What does it cost to align the spins of La¹⁹⁺?

La¹⁹⁺ (strontium-like lanthanum) has 38 electrons and a fixed nucleus, with H = Σᵢ(−½∇ᵢ² − 57/rᵢ) + W (continuum, nonrelativistic, atomic units), where W sums 1/rᵢⱼ over 703 pairs. Bound the lowest energy E(S) at total spin S = 0, 3, 6, 9, 11, 14, 18 and 19, and compare it with the ground state's, E₀.

Bounds, including those on the percentage cost of full polarization, are rounded outwards (lower ones down, upper ones up). Gaps and percentages come from the printed numbers.

The Hartree–Fock determinant [Kr] 4d² ³F gives E₀ ≤ −8077. A multiplet of spin S or more has a component with 19 + S electrons up and 19 − S down, which fill levels separately. Without W, shell n holds n² of each at −1624.5/n²:

S | up, by shell | down, by shell | Σ 1/(2n²) | E(S) ≥
0 | 1 + 4 + 9 + 5 | 1 + 4 + 9 + 5 | 53/16 | −10763
3 | 1 + 4 + 9 + 8 | 1 + 4 + 9 + 2 | 53/16 | −10763
6 | 1 + 4 + 9 + 11 | 1 + 4 + 8 | 947/288 | −10684
9 | 1 + 4 + 9 + 14 | 1 + 4 + 5 | 463/144 | −10447
11 | 1 + 4 + 9 + 16 | 1 + 4 + 3 | 19/6 | −10289
14 | 1 + 4 + 9 + 16 + 3 | 1 + 4 | 153/50 | −9942
18 | 1 + 4 + 9 + 16 + 7 | 1 | 66/25 | −8578
19 | 1 + 4 + 9 + 16 + 8 | 0 | 54/25 | −7018

This already excludes S = 19 for the ground state. Smearing the 38 electrons to Gaussians of width s lowers their repulsion, and their difference from a screening charge (charges q shaped like exp(−r²/a²)) has a positive Coulomb energy. Dropping that square gives Onsager's inequality W ≥ Σᵢu(rᵢ) − D, with u(r) = maxₛ[Σq erf(r/√(a² + s²))/r − 1/(√(2π)s)] and D = ΣΣqq′/√(π(a² + a′²)). That leaves independent electrons, whose lowest levels we add up. In −½∇² − 57/r + u with no condition on the spin, (q, a) = (1.7, 0.026), (6.1, 0.075), (17.1, 0.21), (13, 0.54) gives D ≤ 2396.07 and, per electron, the lower bounds 1s² −1393.69, 2s² −234.86, 2p⁶ −224.14, 3s² −65.32, 3p⁶ −60.55, 3d¹⁰ −51.51, 4s² −25.88, 4p⁶ −23.97, 4d² −20.52, so E₀ ≥ −5847.60 − 2396.07 ≥ −8244.

Refitting the screening for each S, and taking a determinant of that spin, brackets each excitation energy:

S | determinant | E(S) ≤ | E(S) ≥ | E(S) − E₀
0 | [Kr] 4d² | −8077 | −8244 | 0 to 167
3 | [Ar] 3d¹⁰ 4s² 4p⁴ 4d⁴ | −8071 | −8237 | 0 to 173
6 | [Ar] 3d⁹ 4s 4p³ 4d⁵ 4f² | −8026 | −8189 | 0 to 218
9 | [Ar] 3d⁶ 4s 4p³ 4d⁵ 4f⁵ | −7922 | −8076 | 1 to 322
11 | [Ne] 3s² 3p⁵ 3d⁵ 4s 4p³ 4d⁵ 4f⁷ | −7840 | −7989 | 88 to 404
14 | [Ne] 3s 3p³ 3d⁵ 4s 4p³ 4d⁵ 4f⁷ 5s 5p² | −7684 | −7820 | 257 to 560
18 | 1s² 2s 2p³ 3s 3p³ 3d⁵ 4s 4p³ 4d⁵ 4f⁷ 5s 5p³ 5d³ | −6749 | −6849 | 1228 to 1495
19 | 1s 2s 2p³ 3s 3p³ 3d⁵ 4s 4p³ 4d⁵ 4f⁷ 5s 5p³ 5d⁴ | −5322 | −5401 | 2676 to 2922

Here are the certificates for four of these rows. For S = 6, (q, a) = (1.7, 0.026), (6.3, 0.077), (15.9, 0.21), (13.9, 0.53) and D ≤ 2346.06 (the unrounded sum of self-energies near 44.3, 206, 480, 145 and cross terms near 149, 144, 50.2, 505, 185, 437). For S = 9, (q, a) = (1.9, 0.027), (7, 0.082), (14.1, 0.23), (14.9, 0.55) and D ≤ 2225.39 (the unrounded sum of self-energies near 53.3, 238, 345, 161 and cross terms near 174, 131, 58.0, 456, 212, 398). For S = 14, (q, a) = (2, 0.028), (7.2, 0.086), (10.6, 0.23), (17.8, 0.58) and D ≤ 2000.95 (the unrounded sum of self-energies near 57.0, 240, 195, 218 and cross terms near 180, 103, 69.2, 351, 247, 341). For S = 19, (q, a) = (2, 0.044), (6.6, 0.13), (16.4, 0.35), (12.9, 0.8) and D ≤ 1528.32 (the unrounded sum of self-energies near 36.3, 134, 307, 83.0 and cross terms near 109, 105, 36.3, 327, 119, 273). Lower bounds on the filled levels:

subshell | S = 6 | S = 9 | S = 14 | S = 19
1s | 1↑ 1↓ −1396.80 | 1↑ 1↓ −1402.59 | 1↑ 1↓ −1414.90 | 1↑ −1473.44
2s | 1↑ 1↓ −236.99 | 1↑ 1↓ −242.64 | 1↑ 1↓ −252.54 | 1↑ −281.34
2p | 3↑ 3↓ −226.41 | 3↑ 3↓ −232.23 | 3↑ 3↓ −242.58 | 3↑ −275.78
3s | 1↑ 1↓ −66.44 | 1↑ 1↓ −69.40 | 1↑ −75.54 | 1↑ −86.71
3p | 3↑ 3↓ −61.74 | 3↑ 3↓ −64.87 | 3↑ −71.28 | 3↑ −83.57
3d | 5↑ 4↓ −52.83 | 5↑ 1↓ −56.51 | 5↑ −63.59 | 5↑ −77.37
4s | 1↑ −26.26 | 1↑ −27.10 | 1↑ −29.60 | 1↑ −33.68
4p | 3↑ −24.35 | 3↑ −25.20 | 3↑ −27.73 | 3↑ −32.06
4d | 5↑ −20.90 | 5↑ −21.80 | 5↑ −24.41 | 5↑ −28.91
4f | 2↑ −16.72 | 5↑ −17.55 | 7↑ −20.34 | 7↑ −24.47
5s | empty | empty | 1↑ −15.04 | 1↑ −16.45
5p | empty | empty | 2↑ −14.20 | 3↑ −15.67
5d | empty | empty | empty | 4↑ −14.18

So E(6) ≥ −5842.08 − 2346.06 ≥ −8189, E(9) ≥ −5850.37 − 2225.39 ≥ −8076, E(14) ≥ −5818.35 − 2000.95 ≥ −7820 and E(19) ≥ −3872.27 − 1528.32 ≥ −5401. As −8076 > −8077, every ground state of La¹⁹⁺ has S ≤ 8. S = 6 is not excluded: its determinant is 51 above the best one, but its gap is 163. Between neighbouring rows the bounds prove E(11) < E(14), E(14) < E(18) and E(18) < E(19).

Each gap, split by evaluating the steps in the determinant, against its exchange energy X (uncertified):

S | gap | smearing loss | dropped square | the rest | X | gap/X
0 | 167 | 73 | 92 | 2 | 178 | 0.94
3 | 166 | 73 | 92 | 1 | 178 | 0.93
6 | 163 | 71 | 89 | 3 | 178 | 0.92
9 | 154 | 67 | 85 | 2 | 174 | 0.89
11 | 149 | 63 | 83 | 3 | 173 | 0.86
14 | 136 | 58 | 76 | 2 | 171 | 0.80
18 | 100 | 41 | 57 | 2 | 155 | 0.65
19 | 79 | 29 | 49 | 1 | 142 | 0.56

From S = 0 to 19 the antiparallel pairs, which no Fermi hole keeps apart, go from 361 to 0, and the smearing loss from 41% to 20% of X. Full polarization costs between 33.1% and 35.5% of the total binding energy.